Casimir inequalities for the spin-(½, 3/2, ½) Heisenberg triangular tube

Each cell n ∈ ℤ has spins aₙ, bₙ and cₙ of lengths ½, 3/2 and ½ (ħ = 1), and

H = Σₙ [aₙ·aₙ₊₁ + bₙ·bₙ₊₁ + cₙ·cₙ₊₁ + aₙ·bₙ + bₙ·cₙ + aₙ·cₙ].

Bound the ground-state energy per cell, e, in exact rationals by adding angular momenta.

Bounds and percentage ranges are rounded outwards (lower ends down, upper ends up). The gap and percentages come from the printed bounds.

Averaged over n, let x = ⟨aₙ·aₙ₊₁ + cₙ·cₙ₊₁⟩/2, y = ⟨bₙ·bₙ₊₁⟩, z = ⟨aₙ·bₙ + bₙ·cₙ⟩/2 and u = ⟨aₙ·cₙ⟩, so that e = 2x + y + 2z + u. A block here is two groups of spins, with one coupling inside each and one between them. The pairs in a group of total length A add up to [A(A + 1) − Σs(s + 1)]/2, and groups of lengths A ≥ B have a scalar product in [−B(A + 1), AB]. A block's lowest level, averaged over its images under the lattice's symmetries, is a linear inequality on the means, and a linear program combines these.

Single bonds give x ≥ −3/4, y ≥ −15/4, z ≥ −5/4 and u ≥ −3/4, so e ≥ −3/2 − 15/4 − 5/2 − 3/4 = −17/2 = −8.5.

Blocks of three spins:
- a₂·(a₁ + a₃) ≥ −½×(1 + 1), so x ≥ −1/2 (the last optimum had −3/4).
- a₁·(b₁ + a₂) ≥ −½×(2 + 1), so x + z ≥ −3/2 (was −2).
- b₂·(b₁ + b₃) ≥ −3/2×(3 + 1), so y ≥ −3 (was −15/4).
- With a₁ + c₁ of length 0 or 1, 2 b₁·(a₁ + c₁) + 5 a₁·c₁ is at least 0 − 15/4 = −15/4 or −5 + 5/4 = −15/4, so 4z + 5u ≥ −15/4 (was −35/4).
Then e = (4/5)x + (6/5)(x + z) + y + (1/5)(4z + 5u) ≥ −2/5 − 9/5 − 3 − 3/4 = −119/20 = −5.95. An optimal point is x = −1/2, y = −3, z = −1, u = 1/20.

Blocks of four spins:
- a₂·(a₁ + b₂ + a₃) ≥ −½×(5/2 + 1), so 2x + z ≥ −7/4 (was −2).
- b₂·(b₁ + a₂ + b₃) ≥ −3/2×(7/2 + 1), so 2y + z ≥ −27/4 (was −7).
Then e = (3/5)x + (7/10)(2x + z) + (1/2)(2y + z) + (1/5)(4z + 5u) ≥ −3/10 − 49/40 − 27/8 − 3/4 = −113/20 = −5.65. An optimal point is x = −1/2, y = −3, z = −3/4, u = −3/20. Such blocks of five or six gain nothing in x, y, z and u alone.

Bring in the uncoupled p = ⟨aₙ·bₙ₊₁ + bₙ·aₙ₊₁ + bₙ·cₙ₊₁ + cₙ·bₙ₊₁⟩/4 and q = ⟨bₙ·bₙ₊₂⟩, which must cancel in the end:
- With b₁ + a₂ + c₂ + b₃ of length 0, 1, 2, 3 or 4, 8 b₂·(b₁ + a₂ + c₂ + b₃) + 3 (b₁·a₂ + b₁·c₂ + b₁·b₃ + a₂·c₂ + a₂·b₃ + c₂·b₃) is at least −27/2, −61/2, −81/2, −87/2 or −87/2, so 16y + 16z + 3u + 12p + 3q ≥ −87/2.
- With a₁ + c₁ of length 0 or 1, −2 b₂·(a₁ + c₁) + 3 a₁·c₁ is at least 0 − 9/4 = −9/4 or −3 + 3/4 = −9/4, so 3u − 4p ≥ −9/4.
- b₁·b₃ ≤ 3/2×3/2, so q ≤ 9/4.
Then e = (2/5)x + (4/5)(2x + z) + (1/16)(16y + 16z + 3u + 12p + 3q) + (1/20)(4z + 5u) + (3/16)(3u − 4p) − (3/16)q ≥ −1/5 − 7/5 − 87/32 − 3/16 − 27/64 − 27/64 = −107/20 = −5.35. An optimal point is x = −1/2, y = −27/10, z = −3/4, u = −3/20, p = 9/20, q = 9/4.

Bring in the uncoupled r = ⟨aₙ·aₙ₊₂ + cₙ·cₙ₊₂⟩/2, which must cancel in the end:
- With a₁ + b₂ + a₃ of length ½, 3/2 or 5/2, 5 a₂·(a₁ + b₂ + a₃) + a₁·b₂ + a₁·a₃ + b₂·a₃ is at least −15/4 − 9/4 = −6, −25/4 − 3/4 = −7 or −35/4 + 7/4 = −7, so 10x + 5z + 2p + r ≥ −7.
- a₁·a₃ ≤ ½×½, so r ≤ 1/4.
Then e = (1/6)(2x + z) + (1/6)(10x + 5z + 2p + r) + (1/16)(16y + 16z + 3u + 12p + 3q) + (13/48)(3u − 4p) − (3/16)q − (1/6)r ≥ −7/24 − 7/6 − 87/32 − 39/64 − 27/64 − 1/24 = −21/4 = −5.25. An optimal point is x = −1/4, y = −5/2, z = −5/4, u = 1/4, p = 3/4, q = 9/4, r = 1/4.

All two-group blocks of up to six among seven consecutive spins (ordered a₁, b₁, c₁, a₂, …), with 10 unknowns, stay at −21/4. The uncoupled p, q and r were picked with hindsight, by trying subsets of the means in this program's certificate.

From above, take products of blocks in which two groups at full length are coupled to their least total spin. The projection theorem gives the moments, and a bond between blocks has their product. Periods of 1, 2 and 3 cells were searched.
- Single spins, repeated every two cells: point a₁, c₁, b₂ up and b₁, a₂, c₂ down. Then x = −1/4, y = −9/4, z = −3/4 and u = 1/4, so e ≤ −4.
- Pairs: nothing lower was found.
- Up to four spins: nothing lower was found.

Numerically, locally translation-invariant density matrices on 9 spins certify e ≥ −5.153 (2 s for the best cluster tried), and a matrix-product state of bond dimension 32 certifies e ≤ −4.930 (2 s). The gap between the rational bounds −21/4 and −4 is 1.25, about 25% of |e| ≈ 4.930. By the numerical bounds, the rational lower bound's own error is 7 to 26% of that gap.

The matrix-product state has x = −0.352, y = −2.588, z = −0.918, u = 0.197, p = 0.660, q = 1.815 and r = 0.191 (uncertified). Its excess over −21/4, which includes its own error, is the sum of each inequality's slack times its multiplier:

inequality | slack | multiplier | product
2x + z ≥ −7/4 | 0.128 | 1/6 | 0.021
10x + 5z + 2p + r ≥ −7 | 0.401 | 1/6 | 0.067
16y + 16z + 3u + 12p + 3q ≥ −87/2 | 1.360 | 1/16 | 0.085
3u − 4p ≥ −9/4 | 0.201 | 13/48 | 0.054
q ≤ 9/4 | 0.435 | 3/16 | 0.082
r ≤ 1/4 | 0.059 | 1/6 | 0.010

These products, from the rounded means, add up to 0.319.

With coupling J on the u bonds, e = 2x + y + 2z + Ju. Keep to coupled pairs. Other blocks then matter too:
- b₂·(b₁ + a₂ + c₂ + b₃) ≥ −3/2×(4 + 1), so y + z ≥ −15/4.
- a₂·(a₁ + c₂ + a₃) ≥ −½×(3/2 + 1), so 2x + u ≥ −5/4.

J | optimal x, y, z, u | e ≥
0 to 5/2 | −1/2, −3, −3/4, −3/20 | −11/2 − (3/20)J
5/2 to 7/2 | −1/2, −3, −5/8, −1/4 | −21/4 − (1/4)J
7/2 to 4 | −1/4, −3, 0, −3/4 | −7/2 − (3/4)J